Ising model on the hcp lattice, with J₁, J₁′, J₂, J₃, J₄ and J₆

The infinite hcp lattice consists of the integer points (x, y, z) with x − y ≡ 0 mod 3 for even z and x − y ≡ 1 mod 3 for odd z, with metric R² = x² + xy + y² + 2z². Each site has a spin σ = ±1, and H = Σ J σᵢσⱼ, counting each pair once, with couplings labelled by symmetry class.

class | R² | example | pairs per site
1 | 3 | (0,0,0) to (1,1,0), Δz = 0 | 3
1′ | 3 | (0,0,0) to (1,0,1), Δz = ±1 | 3
2 | 6 | (0,0,0) to (0,2,1) | 3
3 | 8 | (0,0,0) to (0,0,2) | 1
4 | 9 | (0,0,0) to (2,1,1), Δz = ±1 | 6
6 | 12 | (0,0,0) to (2,2,0) | 3

Bound the ground-state energy per site, E₀, for (J₁, J₁′, J₂, J₃, J₄, J₆) = (−3, 2, 2, −2, −2, 1), (12, 13, 10, −10, 2, 12), (6, 2, 2, 4, 3, 3) and (12, 9, −5, 8, −6, −5).

With spatial averages C = ⟨σᵢσⱼ⟩, the energy per site is E = 3J₁C₁ + 3J₁′C₁′ + 3J₂C₂ + J₃C₃ + 6J₄C₄ + 3J₆C₆. An inequality that holds in every state of a small cluster can be averaged over all the cluster's symmetry images. That makes it a linear constraint on these moments in any configuration, periodic or not. Below, a, b, c, … are the values on a cluster's sites, in order, and brackets give the classes of their pairs. Each step adds a constraint that the last optimum violates, and minimizes E again. The steps were picked from a wider search, with the final certificate known.

For (−3, 2, 2, −2, −2, 1), E = −9C₁ + 6C₁′ + 6C₂ − 2C₃ − 12C₄ + 3C₆. Term by term, E ≥ −38 at the moments (C₁, C₁′, C₂, C₃, C₄, C₆) = (1, −1, −1, 1, 1, −1).
On the right triangle a (0,0,0), b (2,1,1), c (0,2,1) [bc in class 1; ac in 2; ab in 4], ⟨(a−b+c)²⟩ = 3 − 2C₁ + 2C₂ − 2C₄ ≥ 1, as the sum is odd, so L₁ = 1 − C₁ + C₂ − C₄ ≥ 0. It was −2 at the last optimum; now linear programming gives E ≥ −26 at (1, −1, 1, 1, 1, −1).
On the triangle a (0,0,0), b (1,1,0), c (0,−1,1) [ab in 1; ac in 1′; bc in 4], (a−b+c)² ≥ 1 gives L₂ = 1 − C₁ + C₁′ − C₄ ≥ 0. It was −2; now E ≥ −20 at (−1, −1, −1, 1, 1, −1).
On (−2,1,0), (0,3,0), (1,0,1) [ac, bc in 4; ab in 6], (a+b−c)² ≥ 1 gives L₃ = 1 − 2C₄ + C₆ ≥ 0. It was −2; now E ≥ −17 at (0, −1, −1, 1, 0, −1).
On (0,0,0), (2,2,0), (0,2,1) [ac, bc in 2; ab in 6], (a+b+c)² ≥ 1 gives L₄ = 1 + 2C₂ + C₆ ≥ 0. It was −2; now E ≥ −14 at (1, 0, 0, 1, 0, −1).
The certificate is E + 14 = 3L₁ + 6L₂ + (3/2)L₃ + (3/2)L₄ + 2(1 − C₃), in which no term is negative. From above, a search of periodic cells suggests σ = −1 only where x − y ≡ 0, 1 mod 4 (8-site cell). Per cell 8 of 24, 16 of 24, 16 of 24, 0 of 8, 16 of 48 and 16 of 24 pairs are antiparallel, and the moments are (1/3, −1/3, −1/3, 1, 1/3, −1/3), so E₀ = −14.
Relative to the ordering energy (a uniformly random configuration’s energy minus this one’s), 14, the gap went 171%, 86%, 43%, 21%, 0, and dropping one constraint reopens it to 43% (L₁), 43% (L₂), 21% (L₃) or 21% (L₄). The simpler choice of σ = −1 only where z ≡ 1 mod 2 (2-site cell) has moments (1, −1, −1, 1, −1, 1), so the certificate's nonzero term is L₃ = 4, and it lies (3/2)·4 = 6 above the lower bound.

For (12, 13, 10, −10, 2, 12), E = 36C₁ + 39C₁′ + 30C₂ − 10C₃ + 12C₄ + 36C₆. With L₁ to L₄, E ≥ −133 at (−1, −1, 0, 1, −1, −1).
On (0,0,0), (1,1,0), (1,0,1) [ab in 1; ac, bc in 1′], (a+b+c)² ≥ 1 gives L₅ = 1 + C₁ + 2C₁′ ≥ 0. It was −2; now E ≥ −94 at (−1, 0, 0, 1, −1, −1).
On (4,−2,0), (0,0,0), (2,2,0) [all pairs in class 6], (a+b+c)² ≥ 1 gives L₆ = 1 + 3C₆ ≥ 0. It was −2; now E ≥ −80 at (−1, 0, −1/3, 1, −1, −1/3).
On (0,0,0), (−1,2,0), (2,1,1) [ab in 1; ac, bc in 4], (a+b+c)² ≥ 1 gives L₇ = 1 + C₁ + 2C₄ ≥ 0. It was −2; now E ≥ −68 at (−1, 0, −1/3, 1, 0, −1/3).
On (0,0,0), (1,1,0), (−1,2,0) [all pairs in class 1], (a+b+c)² ≥ 1 gives L₈ = 1 + 3C₁ ≥ 0. It was −2; now E ≥ −61 at (−1/3, −1/3, −1/3, 1, −1/3, −1/3).
On a (0,0,0), b (1,1,0), c (2,2,0), d (1,0,1), e (0,2,1) [ab, bc, de in 1; ad, bd, be in 1′; ae, ce in 2; cd in 4; ac in 6], ⟨(a+b+c+d+e)²⟩ = 5 + 6C₁ + 6C₁′ + 4C₂ + 2C₄ + 2C₆ ≥ 1, so L₉ = 2 + 3C₁ + 3C₁′ + 2C₂ + C₄ + C₆ ≥ 0. It was −4/3; now E ≥ −47 at (1, −1, −1/3, 1, −1, −1/3).
On (0,0,0), (1,1,0), (2,2,0) [ab, bc in 1; ac in 6], (a−b+c)² ≥ 1 gives L₁₀ = 1 − 2C₁ + C₆ ≥ 0. It was −4/3; now E ≥ −46 at (1/3, −2/3, −1/3, 1, 0, −1/3).
The certificate is E + 46 = (3/4)L₂ + (9/4)L₄ + (27/4)L₆ + (51/4)L₉ + (3/4)L₁₀ + 10(1 − C₃). Take σ = −1 only where x + y + 4z ≡ 0, 1, 2, 3 mod 8 (16-site cell). Per cell 16 of 48, 40 of 48, 32 of 48, 0 of 16, 48 of 96 and 32 of 48 pairs are antiparallel, which matches the optimum, so E₀ = −46.
Relative to the ordering energy, 46, the gap went 189%, 104%, 74%, 48%, 33%, 2.2%, 0, and dropping one constraint reopens it to 5.1% (L₄), 28% (L₆), 33% (L₉) or 2.2% (L₁₀). Dropping just L₂ costs nothing. For general couplings the multipliers are (3J₁′ − 18J₄)/4 on L₂, (6J₂ − 3J₁′ − 6J₄)/4 on L₄, (2J₁ − J₁′ − 2J₂ − 6J₄ + 4J₆)/4 on L₆, (3J₁′ + 6J₄)/4 on L₉, (3J₁′ + 18J₄ − 6J₁)/4 on L₁₀ and −J₃ on (1 − C₃). Varying J₆ alone, the proof holds for J₆ ≥ 21/4. Below 21/4 the structure is beaten by σ = −1 only where z ≡ 1 mod 2 (2-site cell), with moments (1, −1, −1, 1, −1, 1).

For (6, 2, 2, 4, 3, 3), E = 18C₁ + 6C₁′ + 6C₂ + 4C₃ + 18C₄ + 9C₆. With L₁ to L₁₀, E ≥ −61/3 at (−1/3, 1/9, −1/3, −1, −1/3, −1/3).
On (0,0,0), (0,2,1), (0,0,2) [ab, bc in 2; ac in 3], (a+b+c)² ≥ 1 gives L₁₁ = 1 + 2C₂ + C₃ ≥ 0. It was −2/3; now E ≥ −59/3 at (−1/3, −1/9, 0, −1, −1/3, −1/3).
On (0,0,0), (2,1,1), (0,0,2) [ac in 3; ab, bc in 4], (a+b+c)² ≥ 1 gives L₁₂ = 1 + C₃ + 2C₄ ≥ 0. It was −2/3; now E ≥ −53/3 at (−1/3, 1/9, −1/3, −1/3, −1/3, −1/3).
On a (2,−1,0), b (0,0,0), c (1,1,0), d (2,1,1), e (0,2,1) [ab, ac, bc, de in 1; cd, ce in 1′; ad, be in 2; ae, bd in 4], ⟨(a+b+c+d+e)²⟩ = 5 + 8C₁ + 4C₁′ + 4C₂ + 4C₄ ≥ 1, so L₁₃ = 1 + 2C₁ + C₁′ + C₂ + C₄ ≥ 0. It was −2/9; now E ≥ −49/3 at (−1/3, −1/3, 1/3, −1/3, −1/3, −1/3).
On a (1,0,−1), b (4,−2,0), c (0,0,0), d (2,2,0), e (1,0,1) [ac, ce in 1′; ae in 3; ab, ad, be, de in 4; bc, bd, cd in 6], ⟨(a+b+c+d+e)²⟩ = 5 + 4C₁′ + 2C₃ + 8C₄ + 6C₆ ≥ 1, so L₁₄ = 2 + 2C₁′ + C₃ + 4C₄ + 3C₆ ≥ 0. It was −4/3, but (−1/3, 1/3, −1/3, −1/3, −1/3, −1/3) still reaches −49/3.
On a (0,0,0), b (2,1,1), c (0,2,1), d (−2,3,1), e (0,0,2), add these lines, whose means follow the arrows:
  bc + cd → 2C₁
  ac + ce → 2C₂
  ae → C₃
  ab + ad + be + de → 4C₄
  bd → C₆
Over 2⁵ states the least sum is −2, so L₁₅ = 2 + 2C₁ + 2C₂ + C₃ + 4C₄ + C₆ ≥ 0. It was −4/3; now E ≥ −41/3 at (−1/3, −1/9, −1/9, −1/3, −1/9, −1/3).
The certificate is E + 41/3 = (1/3)L₆ + (10/3)L₈ + 2L₁₃ + 2L₁₄ + 2L₁₅. Take σ = −1 only where 2x − z ≡ 0, 3, 5 mod 6 (6-site cell). Per cell 12 of 18, 10 of 18, 10 of 18, 4 of 6, 20 of 36 and 12 of 18 pairs are antiparallel, which matches the optimum, so E₀ = −41/3.
Relative to the ordering energy, 41/3, the gap went 49%, 44%, 29%, 20%, 20%, 0, and dropping one constraint reopens it to 2.4% (L₆), 39% (L₈), 2.0% (L₁₃), 20% (L₁₄) or 20% (L₁₅). For general couplings the multipliers are (J₂ + 2J₄ + 3J₆ − 2J₁′ − 3J₃)/3 on L₆, (3J₁ − 3J₂ + 4J₃ − 6J₄)/3 on L₈, J₁′ + J₂ + 2J₃ − 4J₄ on L₉, 10J₄ − J₁′ − J₂ − 6J₃ on L₁₃, (J₁′ − 2J₂ + 2J₄)/2 on L₁₄ and (2J₂ + 2J₃ − J₁′ − 2J₄)/2 on L₁₅. Varying J₂ alone, the proof holds for 2 ≤ J₂ ≤ 4.

For (12, 9, −5, 8, −6, −5), E = 36C₁ + 27C₁′ − 15C₂ + 8C₃ − 36C₄ − 15C₆. With L₁ to L₁₅, E ≥ −95 at (−1/3, −1/3, 1, −1, 1, 1).
On (0,0,0), (2,2,0), (1,0,1) [ac in 1′; bc in 4; ab in 6], (a−b+c)² ≥ 1 gives L₁₆ = 1 + C₁′ − C₄ − C₆ ≥ 0. It was −4/3; now E ≥ −197/3 at (−1/3, −1/3, 1, −1, 5/9, 1/9).
On the sites of L₁₄, ⟨(a−b+c−d+e)²⟩ = 5 + 4C₁′ + 2C₃ − 8C₄ − 2C₆ ≥ 1, so L₁₇ = 2 + 2C₁′ + C₃ − 4C₄ − C₆ ≥ 0. It was −2; now E ≥ −773/15 at (−1/3, −1/3, 1, −13/15, −1/15, 11/15).
On the triangular bipyramid a (1,0,−1), b (2,−1,0), c (0,0,0), d (1,1,0), e (1,0,1) [bc, bd, cd in 1; ab, ac, ad, be, ce, de in 1′; ae in 3], ⟨(a+b+c+d+e)²⟩ = 5 + 6C₁ + 12C₁′ + 2C₃ ≥ 1, so L₁₈ = 2 + 3C₁ + 6C₁′ + C₃ ≥ 0. It was −28/15; now E ≥ −50 at (−1/3, 0, 1, −1, 0, 1).
On a (2,−1,0), b (0,0,0), c (3,0,0), d (1,1,0), e (−1,2,0), f (2,2,0), g (0,3,0), k (1,0,1), l (2,1,1), m (0,2,1), add:
  3(ab + ac + ad + bd + be + cd + cf + de + df + dg + eg + fg) → 36C₁
  ak + bk + cl + em + fl + gm − 2(dk + dl + dm) → 0, in class 1′
  −(al + bm + ck + ek + fm + gl) → −6C₂
  −3(am + bl + cm + el + fk + gk) → −18C₄
  −2(ag + bf + ce) → −6C₆
Over 2¹⁰ states the least sum is −18, so L₁₉ = 3 + 6C₁ − C₂ − 3C₄ − C₆ ≥ 0. It was −1; now E ≥ −2837/63 at (−5/27, −5/63, 1, −61/63, −1/63, 59/63).
On a (1,0,−1), b (2,1,−1), c (0,2,−1), d (2,−1,0), e (0,0,0), f (3,0,0), g (−1,2,0), k (2,2,0), l (0,3,0), m (1,0,1), o (2,1,1), p (0,2,1), add:
  4(de + fk + gl) − 4(df + eg + kl) → 0, in class 1
  4(ad + ae + bf + bk + cg + cl + dm + em + fo + gp + ko + lp) → 48C₁′
  −3(af + ag + bd + bl + ce + ck + do + ep + fm + gm + kp + lo) → −36C₂
  6(am + bo + cp) → 18C₃
  −4(ak + al + be + bg + cd + cf + dp + eo + fp + go + km + lm) → −48C₄
  −8(dl + ek + fg) → −24C₆
Over 2¹² states the least sum is −42, so L₂₀ = 7 + 8C₁′ − 6C₂ + 3C₃ − 8C₄ − 4C₆ ≥ 0. It was −388/63; now E ≥ −35 at (−1/3, 0, 0, −1, 0, 1).
The certificate is E + 35 = (4/3)L₁₆ + (3/2)L₁₇ + (8/5)L₁₈ + (26/5)L₁₉ + (49/30)L₂₀ + (13/30)(1 − C₆). Take σ = −1 only where 2x + 2y + z ≡ 0, 1 mod 4 (4-site cell). Per cell 8 of 12, 6 of 12, 6 of 12, 4 of 4, 12 of 24 and 0 of 12 pairs are antiparallel, which matches the optimum, so E₀ = −35.
Relative to the ordering energy, 35, the gap went 171%, 88%, 47%, 43%, 29%, 0, and dropping one constraint reopens it to 2.7% (L₁₆), 5.4% (L₁₇), 5.2% (L₁₈), 23% (L₁₉) or 29% (L₂₀). As C₃ = −1 − (17/6)L₁₆ + (3/4)L₁₇ + (1/5)L₁₈ − (1/10)L₁₉ + (1/60)L₂₀ + (127/60)(1 − C₆), and C₃ ≥ −1 always, any configuration within ε of E₀ has −1 ≤ C₃ ≤ −1 + (127/26)ε.

The searches whose results were kept took 0.6 s.